Onsager's bound for 77 ions in an anisotropic harmonic trap

77 classical point ions move in three dimensions: 40 of kind A (charge q = 1), 25 of kind B (charge q = 3) and 12 of kind C (charge q = 13). A pair at distance r has the energy qq′/r, and the trap gives each particle q(2x² + 3y² + 4z²)/2. Enclose the lowest energy E₀.

Bounds are rounded outwards (lower ones down, upper ones up), and the balanced spring constants down. Gaps come from the printed bounds.

Onsager's idea is to smear each charge over a ball of radius a. By Newton's theorem that can only lower the repulsions, and it adds the self-energy 3q²/(5a). The result is a charged fluid, whose energy is convex in its density, so it can't lie below the fluid's equilibrium.

The fluid. A uniform ellipsoid with charge Q = 271 cancels the trap if its semi-axes have the product 3Q/9 = 271/3 and its depolarizing factors are 2/9, 1/3 and 4/9. The semi-axes X, Y, Z = 6.04976, 4.3829, 3.40682 balance spring constants of 1.99999, 2.99999, 3.99998, just below the true ones, which keeps the bound valid. Its energy is 0.9Q² R_F(X², Y², Z²) = 66096.9 × 0.2180246 ≈ 14410.750, with Carlson's elliptic integral.

Smearing also raises a particle's trap energy by (9/10)qa². The two costs are least at a³ = (1/3)q, when the ball has the fluid's density, and then total 0.9q²/a. The table uses the unrounded a.
kind | a | cost each | cost in all
A | 0.6934 | 1.29802 | 51.921
B | 1 | 8.1 | 202.500
C | 1.6303 | 93.29432 | 1119.532
Subtracting 1373.953 gives E₀ ≥ 13036.7.

The best of 300 numerical descents gives 13036.7 ≤ E₀ ≤ 13047.4. Smearing adds 101.8 to each of its second moments Σqx², which the table compares with the fluid's.
axis | fluid's edge | farthest particle | fluid's moment | crystal's | smeared crystal's
x | 6.05 | 5.54 | 1984 | 1875 | 1977
y | 4.38 | 3.89 | 1041 | 941.7 | 1044
z | 3.41 | 2.88 | 629.1 | 531.0 | 632.8

Overlapping balls account for 12.9% of the gap (uncertified, from unrounded values): 20 AA pairs within 1.39, the closest at 1.15 (0.1%); 59 AB pairs within 1.69, the closest at 1.34 (1.0%); 73 AC pairs within 2.32, the closest at 1.95 (2.6%); 28 BB pairs within 2.00, the closest at 1.63 (0.8%); 60 BC pairs within 2.63, the closest at 2.17 (6.1%) and 23 CC pairs within 3.26, the closest at 2.86 (2.3%). The rest is the smeared crystal's energy above the fluid's. Relative to the correlation energy, 1363, by which the crystal undercuts the 14410.750 of the fluid, the gap is 0.79%. Other shapes, each at its best size, do no better:
smearing | lower bound | gap
hollow spheres | 12968.1 | 5.8%
Gaussian clouds | 12990.1 | 4.2%
balls of one radius, 1.413 | 12950.1 | 7.1%

By the virial theorem the trap holds a third of E₀, so in any ground state its energy is between 4345.5 and 4349.2.